A moment hierarchy for spins 5/2 on a polyhedron of 9 triangles and 3 pentagons

All 11 sites have spin s = 5/2. H = Σ J Sᵢ·Sⱼ over 21 bonds:
J = 1 on the path 1–2–…–11, 1–7, 1–9, 2–4, 2–5, 3–5, 4–11, 6–10, 7–9, 7–10, 8–10, 9–11
It has 3.6×10⁸ states and 6 site symmetries. Enclose its ground-state energy E₀.

Bounds are rounded outwards (lower ones down, upper ones up). Gaps and percentages come from the printed bounds.

Luttinger–Tisza. As a matrix, J + diag(μ) ⪰ 0 for μ = 2.39 on {1,6,11}, 1.79 on {2,4,5}, 1.36 on {3}, 1.9 on {7,9,10} and 1.87 on {8}. Then H + ½Σ μSᵢ² is a sum of squares, and E₀ ≥ −½Σ μ s(s+1) = −½(3×2.39×8.75 + 3×1.79×8.75 + 1.36×8.75 + 3×1.9×8.75 + 1.87×8.75) ≥ −93.932. With s² instead, unentangled states have ⟨H⟩ ≥ −67.094.

Or split H into solvable pieces and their symmetry images, and add up the minima. S(A) sums the spins on the sites A:
  S₁·S(2,7,9) ≥ −(5/2)×(15/2 + 1) = −21.25; likewise S₆·S(5,7,10) and S₁₁·S(4,9,10)
  0.5 S(2,3,4,5)² ≥ 0
  0.5 S(7,8,9,10)² ≥ 0
Subtract the squares' s(s+1) terms, 4×8.75 = 35. So E₀ ≥ −3×21.25 − 35 = −98.75.

From above, couple spins of sizes a and b to c (a ⊗ b → c), step by step. In a coupled state Sᵢ acts as gᵢS(A) (projection theorem), with g = 1 at first. Joining A to B adds the energy K times the product S(A)·S(B), where K = Σ J gᵢgⱼ over the bonds between them:
  Align S(3,11) to 5: g = 1/2.
  Align S(5,7,10) to 15/2: g = 1/3, inner bonds 1×6.25 = 6.25.
  S(3,11) with S₄, 5 ⊗ 5/2 → 5/2: product (8.75 − 30 − 8.75)/2 = −15, K = 2×1×(1/2) = 1, energy −15; g scales by (30 − 15)/8.75 = 12/7 and −5/7.
  S(3,4,11) with S₈, 5/2 ⊗ 5/2 → 5: product (30 − 8.75 − 8.75)/2 = 6.25, K = 0, energy 0; g scales by 1/2 and 1/2.
  S(5,7,10) with S₆, 15/2 ⊗ 5/2 → 5: product (30 − 63.75 − 8.75)/2 = −21.25, K = 3×1×(1/3) = 1, energy −21.25; g scales by (63.75 − 21.25)/30 = 17/12 and −5/12.
  S(3,4,8,11) with S(5,6,7,10), 5 ⊗ 5 → 3: product (12 − 30 − 30)/2 = −24, K = 2×1×(3/7)×(17/36) + 1×(−5/14)×(17/36) + 2×1×(17/36)×(1/2) = 17/24, energy −17; g scales by 1/2 and 1/2.
  S₁ with S(3…8,10,11), 5/2 ⊗ 3 → 11/2: product (35.75 − 8.75 − 12)/2 = 7.5, K = 1×(17/72) = 17/72, energy 85/48; g scales by (8.75 + 7.5)/35.75 = 5/11 and 6/11.
  S(1,3…8,10,11) with S₉, 11/2 ⊗ 5/2 → 3: product (12 − 35.75 − 8.75)/2 = −16.25, K = 1×(5/11) + 2×1×(17/132) + 1×(3/22) + 1×(9/77) = 223/231, energy −14495/924; g scales by (35.75 − 16.25)/12 = 13/8 and −5/8.
  S(1,3…11) with S₂, 3 ⊗ 5/2 → 1/2: product (0.75 − 12 − 8.75)/2 = −10, K = 1×(65/88) + 1×(117/616) + 1×(−195/1232) + 1×(221/1056) = 7241/7392, energy −36205/3696.
So E₀ ≤ 6.25 − 15 − 21.25 − 17 + 85/48 − 14495/924 − 36205/3696 = −4667/66, with S = 1/2.

Matrix-product states of spin 3/2 keeping 10, 30, 100 and 300 multiplets (10 s) certify E₀ ≤ −75.040, −77.199, −78.163 and −78.240. From below, minimize ⟨H⟩ over moments that obey ⟨O†O⟩ ≥ 0 for O in a growing span of operators, and two commutator conditions that any ground state meets. Quadratics are Sᵢ·Sⱼ, Sᵢ×Sⱼ and the symmetric traceless tensors SᵢᵃSⱼᵇ (also with i = j). Gaps are relative to the best trial energy, −78.240:
  the identity and the 11 spins, which is Luttinger–Tisza with the best μ (16 moments, <0.1 s): E₀ ≥ −93.738, gap 20%
  + quadratics on the 21 bonds (159 moments, <0.1 s): E₀ ≥ −81.147, gap 3.7%
  + quadratics on 45 pairs within distance 2 (313 moments, 0.2 s): E₀ ≥ −80.439, gap 2.8%
  + quadratics on all 55 pairs (329 moments, 0.2 s): E₀ ≥ −80.010, gap 2.3%
  + ⟨[H, Sᵢ·Sⱼ×Sₖ]⟩ = 0 (329 moments, 0.2 s): E₀ ≥ −79.931, gap 2.2%
  + ⟨[O†, [H, O]]⟩ ≥ 0 (329 moments, 0.9 s): E₀ ≥ −79.738, gap 1.9%
  + Sᵢ(Sⱼ·Sₖ) and Sᵢ·Sⱼ×Sₖ on connected sites (1994 moments, 5 s): E₀ ≥ −78.937, gap 0.89%
So −7.1761 ≤ E₀/11 ≤ −7.1127. Entanglement gains at least −67.094 + 78.24 = 11.146, and the enclosure's width, 0.697, is 6.3% of that.

The quadratics gain 13.728 in reaching −80.010. That bound falls to −81.449 (10% of the gain lost) without Sᵢ·Sⱼ, falls to −91.562 (84% of the gain lost) without Sᵢ×Sⱼ and falls to −80.089 (under 1% of the gain lost) without the tensors.

Uncertified mean ⟨Sᵢ·Sⱼ⟩ in the last relaxation (trial state in brackets), for 28 of the 55 pairs:
  distance 1: −6.94 (−6.87) on 3 pairs like 1–2, −5.16 (−5.21) on 6 pairs like 1–7, −3.62 (−3.72) on 3 pairs like 2–3, −1.35 (−1.19) on 3 pairs like 2–4, −4.72 (−4.88) on 3 pairs like 7–8, 0.64 (1.00) on 3 pairs like 7–9
  distance 2: 4.13 (4.18) on 3 pairs like 1–3
  distance 3: −2.78 (−2.86) on 3 pairs like 2–8
  distance 4: 5.52 (5.50) on 3–8
The pieces' gap of 26% arises as the trial state's unrounded correlations give S₁·S(2,7,9) ≈ −17.3 against −21.25, 0.5 S(2,3,4,5)² ≈ 2.8 against 0 and 0.5 S(7,8,9,10)² ≈ 5.9 against 0.

With ⟨H⟩ at most the trial energy, quadratics and commutators certify that in any ground state ⟨Sᵢ·Sⱼ⟩, averaged over the 3 pairs like 7–9, is in [−1.82, 3.61], which leaves its sign open. Likewise S(S+1) ≤ 18.6, so the total spin is at most 7/2.